Is there a gap in a qutrit chain with the moves 02 ↔ 11 and 12 ↔ 21?

Each site of an infinite chain has the states |0⟩, |1⟩, |2⟩, and H = Σhᵢ, where hᵢ acts on 2 consecutive sites as 3P₁ + 3P₂ + P₃, with orthogonal projectors on
P₁: |02⟩ − 2|11⟩
P₂: |12⟩ − 2|21⟩
P₃: the span of |10⟩, |20⟩, |22⟩
Bound Δ, the infimum of the positive spectrum over all finite defects and domain walls between zero-energy states.

All bounds are rounded outwards (lower ones down, upper ones up). The percentage width comes from the printed bounds, as does the percentage after “at least”, which is rounded down.

The moves conserve the count N(1) + 2N(2). Up to period 3, the repeating pattern on which no term acts is 0.

Upper bounds. H maps a finite defect in such patterns only to other shapes and positions of it, and any positive level among these is at least Δ. A search of hundreds of defects for low levels gave these examples:
- …000 20101 000… and …000 110101 000… form a closed class, which stays in place. On it 5H = [[18,−6], [−6,27]]. Here the lowest level is 3.
- …000 201 000… and …000 1101 000… form a closed class, which stays in place. On it 5H = [[13,−6], [−6,22]]. Here the lowest level is 2.
- …000 1 000… cannot move. On it H = 1.

On 3 sites, h₁+h₂ splits the strings on which it acts into connected classes:
002 011: [[3,−6], [−6,12]]/5, eigenvalues 0, 3
010 (and 4 more with this spectrum): 1
012 021 102 111: [[3,−6,0,0], [−6,15,0,−6], [0,0,8,−6], [0,−6,−6,24]]/5, characteristic polynomial 125x⁴ − 1250x³ + 3525x² − 2700x + 108, eigenvalues 0.0423, 1.16, 3.06, 5.73
020 110 (and 1 more with this spectrum): [[8,−6], [−6,17]]/5, eigenvalues 1, 4
022 112 121 202 211: [[8,−6,0,0,0], [−6,15,−6,0,0], [0,−6,15,0,−6], [0,0,0,8,−6], [0,0,−6,−6,24]]/5, characteristic polynomial 625x⁵ − 8750x⁴ + 43225x³ − 91800x² + 82764x − 25488, eigenvalues 0.661, 1.15, 2.23, 4.17, …
122 212 221: [[8,−6,0], [−6,15,−6], [0,−6,17]]/5, characteristic polynomial 25x³ − 200x² + 439x − 228, eigenvalues 0.754, 2.61, 4.64
220 (and 1 more with this spectrum): 2

A short certificate, checked exactly, is M = 0.93{h₁,h₂} + 0.07{h₂,h₃} + {h₁,h₃} + ΣᵢΣ_P aᵢ(P) g(P) Pᵢ ≥ 0, where h = Σg(P) P:
projector | g | a₁, a₂, a₃ | g − Σa
P₁ | 3 | 1, 0.8, 0.32 | 0.88
P₂ | 3 | −0.3, 1.9, 0.52 | 0.88
P₃ | 1 | 0.01, 0.02, 0.09 | 0.88
The anticommutators have total weight 1 at each distance up to 2, as in H², and farther terms commute and have products ≥ 0. So the translates of M add up to at most H² − 0.88H, and Δ ≥ 0.88.

Lower bounds. Let εₘ be the least nonzero level of m consecutive terms with open ends. Terms more than 1 apart commute, so their products are ≥ 0, and ‖h‖ ≤ 3. Squaring the block and adding its translates, as Knabe did, then gives Δ ≥ (mεₘ − 3)/(m − 1), which no length below makes positive. More flexibly, a semidefinite program makes Σᵢⱼhᵢhⱼ/(m − |i − j|) − γΣhᵢ/m + Y⊗1 − 1⊗Y ≥ 0 on the block, where Y acts on the excited states of m − 1 terms, within each class of strings that they connect. Over all translates Y cancels and only distant products are missing, so H² ≥ γH and Δ ≥ γ.
m | largest matrix | εₘ ≥ | in the class of | unknowns in Y | γ | seconds
2 | 5 | 0.0423 | 012 | 5 | fails (≈ −2.3) | 0.03
3 | 12 | 0.0423 | 0012 | 45 | 0.999999 | 0.1
4 | 30 | 0.0423 | 00012 | – | not run | 0.05
5 | 76 | 0.0423 | 000012 | – | not run | 0.1
6 | 196 | 0.0423 | 0000012 | – | not run | 0.3

What mattered at m = 3. Each version of that inequality is limited by a worst block state (uncertified), whose products at distance 0, 1, … add up to about the best γ, in units of its energy. With Y = 0 it has ≈0, 52, 48% of its energy on successive terms, whereas Y forces equal shares.
version | % of its energy in the leading parts of h | products by distance | γ
Y = 0 | P₁: 82, P₃: 11, P₂: 7 | 2.791, −4.067, ≈0 | none
no products beyond distance 1 | P₃: 93, P₂: 5, P₁: 2 | 1.141, −0.184 | 0.956
full | P₃: 100 | 1.000, ≈0, ≈0 | 0.999999

So 0.999999 ≤ Δ ≤ 1, a width of under 0.001% of the upper bound. The level ε₆ ≤ 0.0424, with ≈0, ≈0, ≈0, ≈0, 58, 42% of its energy on successive terms, lies at least 95% below Δ: the ends put it inside the bulk gap.